Bounds on the lowest ²B₂ and ⁴B₂ levels of LiHe₂⁴⁺ (isosceles triangle with apex angle 90°, R = 1 bohr)

Three electrons move in the continuum around fixed nuclei: He(1) and He(2) are each a distance R from Li, at an angle of 90°, where R = 1. In atomic units Ĥ = h₁ + h₂ + h₃ + 1/r₁₂ + 1/r₁₃ + 1/r₂₃, with h = −∇²/2 − 2/r_He(1) − 3/r_Li − 2/r_He(2). Energies omit the nuclear repulsion, 2·6/1 + 4/1.4142 ≈ 14.828. The point group is C2v, with He(1) at (0, 0.71, −0.30), Li at (0, 0, 0.40) and He(2) at (0, −0.71, −0.30). In each of the sectors ²B₂ (transforming like y) and ⁴B₂, the levels are E₀ ≤ E₁ ≤ …, with each multiplet counted once. Enclose E₀.

Bounds are rounded outwards (lower ones and ρ down, upper ones up). Percentage gaps come from the printed numbers.

The simplest bound unites the centres. With the hydrogen-like g_A = −∇²/2 − 7/r_A, h = (2/7)g_He(1) + (3/7)g_Li + (2/7)g_He(2), so dropping the repulsion and filling each g's shells gives at least −55.125 for doublets (1s² 2s) and −36.75 for quartets (1s 2s 2p). The states of h below −1.1 are counted by the eigenvalues above 1 of its Birman–Schwinger kernel. Expanding that in 1950 Sturmians, with a bound on the rest, shows that eigenvalue number 31 is at most 0.973, so there are only 30: 13×a₁ + 7×b₂ + 7×b₁ + 3×a₂. Gaussian orbitals |i⟩ approximate those, and 4×a₁ + 2×b₂ + a₂ + 2×b₁ more allow for correlation. Bounds on their residuals prove h ≥ Σ eᵢ|i⟩⟨i| − 1.1(1 − P), where P projects on all 39. These are the main ones used below, with their radius about the centre of charge, their mean inverse distance from each kind of centre (which shows where they sit) and their e:

orbital | √⟨r²⟩ | ⟨1/r_He(1)⟩ | ⟨1/r_Li⟩ | e
1a₁ | 0.644 | 1.14 | 2.81 | −8.719
1b₂ | 0.996 | 1.57 | 1.05 | −5.658
2a₁ | 0.960 | 1.37 | 1.52 | −5.573
1b₁ | 1.18 | 0.86 | 1.05 | −4.110
3a₁ | 1.5 | 0.73 | 1.00 | −3.498
2b₂ | 1.5 | 0.82 | 0.87 | −2.918
4a₁ | 1.6 | 0.84 | 0.69 | −2.913
1a₂ | 1.7 | 0.70 | 0.67 | −2.586
3b₂ | 2.2 | 0.64 | 0.57 | −2.438

Without repulsion a configuration has its bare energy, the sum of its e. Bazley's projection restores part of the repulsion: by Cauchy–Schwarz, 1/r₁₂ is at least the operator that is (Q r₁₂ Q)⁻¹ on a set Q of orbital pairs and 0 elsewhere. One use of it is to split Ĥ into pairs, as half the sum of hᵢ + hⱼ + 2/rᵢⱼ. Each term is then above −12.639 (³B₂) as a triplet and −14.519 (¹A₁) as a singlet. That gives (3/4)(−12.639 − 14.519) ≥ −20.369 for doublets, which have on average 3/2 pairs of each kind, and (3/2)(−12.639) ≥ −18.959 for quartets, whose three pairs are all triplets. With the three projected repulsions kept together, a state with an electron outside P is only known to lie above the other two electrons' bound plus that electron's −1.1. That is a ceiling on the bounds, at −15.896 − 1.1 = −16.996 for doublets and −13.490 − 1.1 = −14.590 for quartets. With all pairs in Q, the sectors with the lowest bounds are:

sector | lowest configuration | bare | configurations | E₀ ≥
²B₂ | (1a₁)² 1b₂ | −8.719 − 8.719 − 5.658 = −23.096 | 4938 | −19.716
²A₁ | (1a₁)² 2a₁ | −8.719 − 8.719 − 5.573 = −23.011 | 5306 | −19.524
²B₁ | (1a₁)² 1b₁ | −8.719 − 8.719 − 4.110 = −21.548 | 4938 | −18.319
²A₂ | (1a₁)² 1a₂ | −8.719 − 8.719 − 2.586 = −20.024 | 4578 | −17.310
⁴B₂ | 1a₁ 1b₂ 2a₁ | −8.719 − 5.658 − 5.573 = −19.950 | 2298 | −17.420
⁴A₂ | 1a₁ 1b₂ 1b₁ | −8.719 − 5.658 − 4.110 = −18.487 | 2213 | −16.039
⁴B₁ | 1a₁ 2a₁ 1b₁ | −8.719 − 5.573 − 4.110 = −18.402 | 2298 | −15.928
⁴A₁ | 1a₁ 2a₁ 3a₁ | −8.719 − 5.573 − 3.498 = −17.790 | 2330 | −15.550

The next bare energies in ²B₂ are (1a₁)² 2b₂ at −20.356, 1a₁ 1b₂ 2a₁ at −19.950 and (1a₁)² 3b₂ at −19.876. The next bare energies in ⁴B₂ are 1a₁ 1b₂ 3a₁ at −17.875, 1a₁ 1b₂ 4a₁ at −17.290 and 1a₁ 2a₁ 2b₂ at −17.210. With Q limited to pairs of the lowest orbitals (32 s in all), the ceiling and the first two levels' bounds are:

orbitals | ²B₂ ceiling | E₀ ≥ | E₁ ≥ | ⁴B₂ ceiling | E₀ ≥ | E₁ ≥
2 | −17.208 | −20.070 | −19.144 | −15.393 | −19.144 | −17.212
3 | −17.156 | −20.008 | −18.975 | −14.666 | −17.614 | −17.065
4 | −17.151 | −20.002 | −18.970 | −14.666 | −17.614 | −17.065
6 | −17.120 | −19.948 | −18.459 | −14.648 | −17.583 | −16.462
9 | −17.115 | −19.933 | −18.454 | −14.646 | −17.561 | −15.946
13 | −17.105 | −19.899 | −17.627 | −14.632 | −17.531 | −15.774
30 | −17.089 | −19.867 | −17.572 | −14.623 | −17.508 | −15.739
34 | −17.073 | −19.831 | −17.544 | −14.616 | −17.478 | −15.727
39 | −16.996 | −19.716 | −17.463 | −14.590 | −17.420 | −15.668

For a normalized ψ of K symmetrized correlated Gaussians, λ = ⟨Ĥ⟩ is an upper bound and r = (Ĥ − λ)ψ is the residual. If λ < ρ ≤ E₁, then (Ĥ − E₀)(Ĥ − ρ) ≥ 0, which gives Temple's E₀ ≥ λ − ‖r‖²/(ρ − λ). Even with half its kinetic energy, h is certified to stay above −13.8. So with T the electrons' kinetic energy and any s > 0, Ĥ + c ≥ (T + s)/2 for c = 41.4 + s/2. Dividing the product by Ĥ + c discounts the residual's short wavelengths, and gives the weighted bound E₀ ≥ λ − μ(ρ + c)/(ρ − λ) for a certified μ ≥ 2⟨r|(T + s)⁻¹|r⟩. Both norms are rounded up far enough to cover the rounding of λ.

²B₂ has ρ = −17.463, s = 10 and c = 46.4:

K | λ | ‖r‖² | μ | Temple's bound | weighted bound | seconds
2 | −18.902 | 45.0 | 0.999 | −50.2 | −38.991 | 0.2
4 | −19.297 | 31.7 | 0.372 | −36.6 | −25.167 | 0.4
8 | −19.439 | 25.6 | 0.200 | −32.4 | −22.368 | 0.9
16 | −19.517 | 16.3 | 0.0865 | −27.46 | −20.736 | 1.9
32 | −19.554 | 12.0 | 0.0307 | −25.30 | −19.979 | 5.2
64 | −19.566 | 5.08 | 0.00836 | −21.99 | −19.682 | 21
128 | −19.5695 | 3.36 | 0.00199 | −21.17 | −19.5969 | 87

In the last row ρ − λ = 2.1065, so the weighted bound subtracts 0.00199·28.937/2.1065 ≤ 0.0274.

⁴B₂ has ρ = −15.668, s = 10 and c = 46.4:

K | λ | ‖r‖² | μ | Temple's bound | weighted bound | seconds
2 | −16.728 | 41.8 | 0.801 | −56.2 | −39.951 | 0.2
4 | −17.119 | 30.4 | 0.304 | −38.1 | −23.558 | 0.5
8 | −17.271 | 21.9 | 0.143 | −31.0 | −20.013 | 1.1
16 | −17.340 | 14.2 | 0.0575 | −25.84 | −18.397 | 2.5
32 | −17.364 | 9.97 | 0.0183 | −23.25 | −17.696 | 7.9
64 | −17.3717 | 4.35 | 0.00478 | −19.93 | −17.4580 | 26
128 | −17.3736 | 2.85 | 0.00117 | −19.05 | −17.3947 | 97

In the last row ρ − λ = 1.7056, so the weighted bound subtracts 0.00117·30.732/1.7056 ≤ 0.0211.

Here are the lower bounds together. In brackets is each one's gap to the best upper bound, relative to the ionization energy (the ion's ground energy, from a separate trial function, less this level's upper bound: −15.790 + 19.569 = 3.779 for ²B₂) and the mean electron repulsion (2.470 for ⁴B₂).

method | ²B₂ | ⁴B₂
united centres | −55.125 (941%) | −36.75 (784%)
bare | −23.096 (93%) | −19.950 (104%)
pairs | −20.369 (21%) | −18.959 (64%)
Bazley, 39 orbitals | −19.716 (3.9%) | −17.420 (1.9%)
Temple | −21.17 (42%) | −19.05 (68%)
weighted | −19.5969 (0.73%) | −17.3947 (0.85%)
E₀ ∈ | [−19.5969, −19.5695] | [−17.3947, −17.3736]

⁴B₂ − ²B₂ is in [2.1748, 2.2233], and the first row whose bound on ⁴B₂ proves that order is "pairs". Adding at least 14.828 for the centres puts ²B₂ above −4.769, at least 4.453 above separated ground-state Li⁺ + He⁺ + He²⁺ (at most −(3 − 5/16)² − 2 ≤ −9.222, by a screened 1s² trial function). Adding at least 14.828 for the centres puts ⁴B₂ above −2.567, at least 5.933 above separated ground-state Li²⁺ + He⁺ + He⁺ (−9/2 − 2 − 2 = −8.5). The lowest doublet is ²B₂, as the same methods give ²A₁ ≥ −19.524, ²B₁ ≥ −18.319 and ²A₂ ≥ −17.310. The lowest quartet is ⁴B₂, as the same methods give ⁴A₂ ≥ −16.039, ⁴B₁ ≥ −15.928 and ⁴A₁ ≥ −15.550. The last trial functions have these means, which are not bounds (Σ runs over the electrons or their pairs, and equivalent centres are averaged):

state | kinetic energy | r₁₂ | Σ1/rᵢⱼ | Σ1/r_He(1) | Σ1/r_Li
²B₂ | 10.383 | 1.18 | 3.260 | 3.840 | 5.951
⁴B₂ | 11.513 | 1.39 | 2.470 | 3.977 | 5.150